# Squares that vanish on the high-spin state: the two half-filled orbitals of NaC⁻ at 3.05 Å, taken as a triplet

NaC⁻, with its nuclei 3.05 Å apart along z. We keep 2 electrons in 2 localized ROHF/cc-pVTZ orbitals of the triplet, and freeze the other 16. Half filled in the mean field: 1 = px(C), 2 = py(C).

H = Σ h_pq E_pq + ½ Σ (pq|rs) (E_pq E_rs − δ_qr E_ps), where E_pq = a†_p↑ a_q↑ + a†_p↓ a_q↓. It is defined by these rounded integrals, in millihartree, with h_pq = h_qp and (pq|rs) = (qp|rs) = (rs|pq). Any others are zero.
h11 = −714, h22 = −714
(11|11) = 554, (11|22) = 498, (22|22) = 554
(12|12) = 28

Proved bounds are rounded outwards. Means, estimates and other approximate numbers below are rounded one at a time, so a list of them can miss its exact total in the last digit, and one that shows as zero may just be small.

The determinant |↑↑⟩, with every spin up, is the only one with its spin, so it is an exact eigenstate. Its energy is E₀ = −714 − 714 + 498 − 28 = −958. Is it the lowest state of 2 electrons, and by how much? The aim is to decide that by writing H − E₀ as a sum of squares |A|² = A†A with nothing left over.

Diagonalizing in floating point finds no lower state, so try to prove that there is none.

## Which squares can appear

The squares must add up to zero in this state, so each A must annihilate it. Write E12 for E_pq with p = 1 and q = 2, n1 = E11 and T12 = E12 + E21. The state has no singlet pair to remove and no room to add one, so P_pp = a_p↓ a_p↑ and P_pq = a_q↓ a_p↑ + a_p↓ a_q↑ annihilate it, and so do their adjoints. No electron can move either, so E_pq − δ_pq annihilates it too. Operators that remove a triplet pair don't, so the repulsion of triplet pairs has to be disposed of in some other way. Between the pairs pq and rs it is (pr|qs) − (ps|qr), with the lower triangle
12: 470

## Cancelling the triplet repulsion

Each electron has one partner, so for any symmetric matrix λ we may subtract λ(1) + λ(2) from the repulsion of every pair if we add λ to h. With one triplet pair, half its repulsion on the diagonal of λ cancels it:
λ11 = 235, λ22 = 235

What remains is H − E₀ = Σ M_xy P_x†P_y + f. Between the pairs pq and rs, M is half of (pr|qs) + (ps|qr) for the shifted repulsion:
P11: 84
P22: 28, 84
P12: 0, 0, 28
The one-electron part f vanishes in the high-spin state. With its highest level taken as zero, it is
f = 0

## The margin

Let N_s = Σ |P_pp|² + ½ Σ_{p<q} |P_pq|² count the singlet pairs. It equals (2 − S(S + 1))/2 for total spin S, and so does the same sum for the adjoints. Call the margin of a matrix the largest γ for which its quadratic form is still a sum of squares after subtracting γ N_s. It is the lowest eigenvalue between normalized pairs, which we round down and check exactly. M has the margin 56.

## Result

So it is proved that the multiplet with S = 1 is the only ground state of this Hamiltonian, as Hund's first rule would suggest, with the energy −958 exactly, and that every other spin lies above it by at least the amount in the table. Only these orbitals take part, and they were optimized for one spin, so this doesn't settle the molecule's own spin.
The last column comes from diagonalizing in floating point, and isn't part of the proof.

| S | N_s | lower bound on its energy minus E₀ | computed |
| --- | --- | --- | --- |
| 0 | 1 | 56 | 56.0 |

# The same method for the three half-filled orbitals of Co(CN)₃⁻, taken as a quartet

Co(CN)₃⁻, trigonal planar at the metal. It lies in the yz plane. Bond lengths in Å: C6–N7 1.17. We keep 3 electrons in 3 localized ROHF/6-31G orbitals of the quartet, and freeze the other 64. Half filled in the mean field: 1 = dxy(Co), 2 = dxz(Co), 3 = d(Co).

H = Σ h_pq E_pq + ½ Σ (pq|rs) (E_pq E_rs − δ_qr E_ps), where E_pq = a†_p↑ a_q↑ + a†_p↓ a_q↓. It is defined by these rounded integrals, in millihartree, with h_pq = h_qp and (pq|rs) = (qp|rs) = (rs|pq). Any others are zero.
h11 = −2293, h22 = −2294, h33 = −2204
(11|11) = 979, (11|22) = 902, (11|33) = 872, (22|22) = 978, (22|33) = 873, (33|33) = 915
(12|12) = 38, (13|13) = 36, (23|23) = 36

The determinant |↑↑↑⟩, with every spin up, is the only one with its spin, so it is an exact eigenstate. Its energy is E₀ = −2293 − 2294 − 2204 + 902 + 872 + 873 − 38 − 36 − 36 = −4254. Is it the lowest state of 3 electrons, and by how much? The aim is to decide that by writing H − E₀ as a sum of squares |A|² = A†A with nothing left over.

Diagonalizing in floating point finds no lower state, so try to prove that there is none.

## Which squares can appear

The state has no singlet pair to remove and no room to add one, so P_pp = a_p↓ a_p↑ and P_pq = a_q↓ a_p↑ + a_p↓ a_q↑ annihilate it, and so do their adjoints. Operators that remove a triplet pair don't, so the repulsion of triplet pairs has to be disposed of in some other way. Between the pairs pq and rs it is (pr|qs) − (ps|qr), with the lower triangle
12: 864
13: 0, 836
23: 0, 0, 837

## Cancelling the triplet repulsion

Each electron has two partners, so for any symmetric matrix λ we may subtract λ(1) + λ(2) from the repulsion of every pair if we add 2 λ to h. With three orbitals, λ has just as many elements as the triplet matrix, and cancels it exactly. The diagonal needs λ_pp + λ_qq = (pp|qq) − (pq|pq), and the rest λ_pq = (pq|rr) − (pr|rq), where r is the third orbital:
λ11 = 431.5, λ22 = 432.5, λ33 = 404.5

What remains is H − E₀ = Σ M_xy P_x†P_y + f. Between the pairs pq and rs, M is half of (pr|qs) + (ps|qr) for the shifted repulsion:
P11: 116
P22: 38, 113
P33: 36, 36, 106
P12: 0, 0, 0, 38
P13: 0, 0, 0, 0, 36
P23: 0, 0, 0, 0, 0, 36
The one-electron part f vanishes in the high-spin state. With its highest level taken as zero, it is
f = 69 − 35 n1 − 34 n2

## Paying for the one-electron part

Let N_s = Σ |P_pp|² + ½ Σ_{p<q} |P_pq|² count the singlet pairs. It equals (3.75 − S(S + 1))/2 for total spin S, and so does the same sum for the adjoints. M has the margin 72, but f favours pairing the electrons in its lowest eigenvectors, and has to be paid for first.

The squares of the adjoints supply one-electron terms. For different p, q and r,
P_pp P_pp† − P_pp† P_pp = 1 − n_p
P_pq P_pq† − P_pq† P_pq = 2 − n_p − n_q
P_pq P_pp† − P_pp† P_pq = −E_pq
P_rq P_rp† − P_rp† P_rq = −E_pq
So look for a symmetric Q with Σ Q_xy (P_y P_x† − P_x† P_y) = f, up to a multiple of the fixed number of electrons. Then what remains is Σ Q_xy P_y P_x† + Σ (M − Q)_xy P_x†P_y. The simplest solution pays for each level with its own P_pp, and for each hop with the P_pp of the lower of its two orbitals:
Q(P11, P11) = 35, Q(P22, P22) = 34
Q has the margin 0 and M − Q has 41.9, so H − E₀ ≥ 41.9 N_s.

There are more unknowns than equations, so the other pairs can share the load. A numerical search for the largest total margin reaches about 65.1 (computed, not proved), and its rounded Q is
Q(P11, P11) = 40, Q(P22, P22) = 39, Q(P33, P33) = 10, Q(P12, P12) = 5, Q(P11, P22) = 28, Q(P11, P33) = 18, Q(P22, P33) = 19
Q has the margin −0.2 and M − Q has 64.7, so H − E₀ ≥ 64.5 N_s.

## Result

So it is proved that the multiplet with S = 3/2 is the only ground state of this Hamiltonian, as Hund's first rule would suggest, with the energy −4254 exactly, and that every other spin lies above it by at least the amount in the table. Only these orbitals take part, and they were optimized for one spin, so this doesn't settle the molecule's own spin.
The last column comes from diagonalizing in floating point, and isn't part of the proof.

| S | N_s | lower bound on its energy minus E₀ | computed |
| --- | --- | --- | --- |
| 1/2 | 1.5 | 96.75 | 100.0 |

# The same method for the three half-filled orbitals of Co(CN)₃⁻ with its C6–N7 bond stretched to 1.65 Å, taken as a quartet

Co(CN)₃⁻, trigonal planar at the metal, with its C6–N7 bond stretched from 1.17 to 1.65 Å. It lies in the yz plane. We keep 3 electrons in 3 localized ROHF/6-31G orbitals of the quartet, and freeze the other 64. Half filled in the mean field: 1 = dxy(Co), 2 = dxz(Co), 3 = d(Co).

H = Σ h_pq E_pq + ½ Σ (pq|rs) (E_pq E_rs − δ_qr E_ps), where E_pq = a†_p↑ a_q↑ + a†_p↓ a_q↓. It is defined by these rounded integrals, in millihartree, with h_pq = h_qp and (pq|rs) = (qp|rs) = (rs|pq). Any others are zero.
h11 = −2306, h22 = −2292, h33 = −2221
(11|11) = 981, (11|22) = 900, (11|33) = 875, (22|22) = 972, (22|33) = 871, (33|33) = 917
(12|12) = 38, (13|13) = 36, (23|23) = 37

The determinant |↑↑↑⟩, with every spin up, is the only one with its spin, so it is an exact eigenstate. Its energy is E₀ = −2306 − 2292 − 2221 + 900 + 875 + 871 − 38 − 36 − 37 = −4284. Is it the lowest state of 3 electrons, and by how much? The aim is to decide that by writing H − E₀ as a sum of squares |A|² = A†A with nothing left over.

Diagonalizing in floating point finds no lower state, so try to prove that there is none.

## Which squares can appear

The state has no singlet pair to remove and no room to add one, so P_pp = a_p↓ a_p↑ and P_pq = a_q↓ a_p↑ + a_p↓ a_q↑ annihilate it, and so do their adjoints. Operators that remove a triplet pair don't, so the repulsion of triplet pairs has to be disposed of in some other way. Between the pairs pq and rs it is (pr|qs) − (ps|qr), with the lower triangle
12: 862
13: 0, 839
23: 0, 0, 834

## Cancelling the triplet repulsion

Each electron has two partners, so for any symmetric matrix λ we may subtract λ(1) + λ(2) from the repulsion of every pair if we add 2 λ to h. The diagonal needs λ_pp + λ_qq = (pp|qq) − (pq|pq), and the rest λ_pq = (pq|rr) − (pr|rq), where r is the third orbital:
λ11 = 433.5, λ22 = 428.5, λ33 = 405.5

What remains is H − E₀ = Σ M_xy P_x†P_y + f. Between the pairs pq and rs, M is half of (pr|qs) + (ps|qr) for the shifted repulsion:
P11: 114
P22: 38, 115
P33: 36, 37, 106
P12: 0, 0, 0, 38
P13: 0, 0, 0, 0, 36
P23: 0, 0, 0, 0, 0, 37
The one-electron part f vanishes in the high-spin state. With its highest level taken as zero, it is
f = 54 − 29 n1 − 25 n2

## Paying for the one-electron part

Let N_s = Σ |P_pp|² + ½ Σ_{p<q} |P_pq|² count the singlet pairs. It equals (3.75 − S(S + 1))/2 for total spin S, and so does the same sum for the adjoints. M has the margin 72, but f favours pairing the electrons in its lowest eigenvectors, and has to be paid for first.

The simplest solution pays for each level with its own P_pp, and for each hop with the P_pp of the lower of its two orbitals:
Q(P11, P11) = 29, Q(P22, P22) = 25
Q has the margin 0 and M − Q has 49.3, so H − E₀ ≥ 49.3 N_s.

A numerical search for the largest total margin reaches about 67.9 (computed, not proved), and its rounded Q is
Q(P11, P11) = 37, Q(P22, P22) = 33, Q(P33, P33) = 12, Q(P12, P12) = 4, Q(P11, P22) = 27, Q(P11, P33) = 21, Q(P22, P33) = 18
Q has the margin −0.4 and M − Q has 68, so H − E₀ ≥ 67.6 N_s.

## Result

So it is proved that the multiplet with S = 3/2 is the only ground state of this Hamiltonian, as Hund's first rule would suggest, with the energy −4284 exactly, and that every other spin lies above it by at least the amount in the table. Only these orbitals take part, and they were optimized for one spin, so this doesn't settle the molecule's own spin.
The last column comes from diagonalizing in floating point, and isn't part of the proof.

| S | N_s | lower bound on its energy minus E₀ | computed |
| --- | --- | --- | --- |
| 1/2 | 1.5 | 101.4 | 104.0 |

# The same method for the three half-filled orbitals of Co(CN)₃⁻ with its C6–N7 bond stretched to 3.05 Å, taken as a quartet

Co(CN)₃⁻, trigonal planar at the metal, with its C6–N7 bond stretched from 1.17 to 3.05 Å. It lies in the yz plane. We keep 3 electrons in 3 localized ROHF/6-31G orbitals of the quartet, and freeze the other 64. Half filled in the mean field: 1 = dxy(Co), 2 = dxz(Co), 3 = d(Co).

H = Σ h_pq E_pq + ½ Σ (pq|rs) (E_pq E_rs − δ_qr E_ps), where E_pq = a†_p↑ a_q↑ + a†_p↓ a_q↓. It is defined by these rounded integrals, in millihartree, with h_pq = h_qp and (pq|rs) = (qp|rs) = (rs|pq). Any others are zero.
h11 = −2343, h22 = −2302, h33 = −2259
(11|11) = 983, (11|22) = 897, (11|33) = 877, (22|22) = 964, (22|33) = 863, (33|33) = 913
(12|12) = 38, (13|13) = 35, (23|23) = 38

The determinant |↑↑↑⟩, with every spin up, is the only one with its spin, so it is an exact eigenstate. Its energy is E₀ = −2343 − 2302 − 2259 + 897 + 877 + 863 − 38 − 35 − 38 = −4378. Is it the lowest state of 3 electrons, and by how much? The aim is to decide that by writing H − E₀ as a sum of squares |A|² = A†A with nothing left over.

Diagonalizing in floating point finds no lower state, so try to prove that there is none.

## Which squares can appear

The state has no singlet pair to remove and no room to add one, so P_pp = a_p↓ a_p↑ and P_pq = a_q↓ a_p↑ + a_p↓ a_q↑ annihilate it, and so do their adjoints. Operators that remove a triplet pair don't, so the repulsion of triplet pairs has to be disposed of in some other way. Between the pairs pq and rs it is (pr|qs) − (ps|qr), with the lower triangle
12: 859
13: 0, 842
23: 0, 0, 825

## Cancelling the triplet repulsion

Each electron has two partners, so for any symmetric matrix λ we may subtract λ(1) + λ(2) from the repulsion of every pair if we add 2 λ to h. The diagonal needs λ_pp + λ_qq = (pp|qq) − (pq|pq), and the rest λ_pq = (pq|rr) − (pr|rq), where r is the third orbital:
λ11 = 438, λ22 = 421, λ33 = 404

What remains is H − E₀ = Σ M_xy P_x†P_y + f. Between the pairs pq and rs, M is half of (pr|qs) + (ps|qr) for the shifted repulsion:
P11: 107
P22: 38, 122
P33: 35, 38, 105
P12: 0, 0, 0, 38
P13: 0, 0, 0, 0, 35
P23: 0, 0, 0, 0, 0, 38
The one-electron part f vanishes in the high-spin state. With its highest level taken as zero, it is
f = 25 − 16 n1 − 9 n2

## Paying for the one-electron part

Let N_s = Σ |P_pp|² + ½ Σ_{p<q} |P_pq|² count the singlet pairs. It equals (3.75 − S(S + 1))/2 for total spin S, and so does the same sum for the adjoints. M has the margin 70, but f favours pairing the electrons in its lowest eigenvectors, and has to be paid for first.

The simplest solution pays for each level with its own P_pp, and for each hop with the P_pp of the lower of its two orbitals:
Q(P11, P11) = 16, Q(P22, P22) = 9
Q has the margin 0 and M − Q has 60.2, so H − E₀ ≥ 60.2 N_s.

A numerical search for the largest total margin reaches about 69.1 (computed, not proved), and its rounded Q is
Q(P11, P11) = 26, Q(P22, P22) = 19, Q(P33, P33) = 13, Q(P12, P12) = 3, Q(P11, P22) = 21, Q(P11, P33) = 18, Q(P22, P33) = 15
Q has the margin 0 and M − Q has 68.6, so H − E₀ ≥ 68.6 N_s.

## Result

So it is proved that the multiplet with S = 3/2 is the only ground state of this Hamiltonian, as Hund's first rule would suggest, with the energy −4378 exactly, and that every other spin lies above it by at least the amount in the table. Only these orbitals take part, and they were optimized for one spin, so this doesn't settle the molecule's own spin.
The last column comes from diagonalizing in floating point, and isn't part of the proof.

| S | N_s | lower bound on its energy minus E₀ | computed |
| --- | --- | --- | --- |
| 1/2 | 1.5 | 102.9 | 105.9 |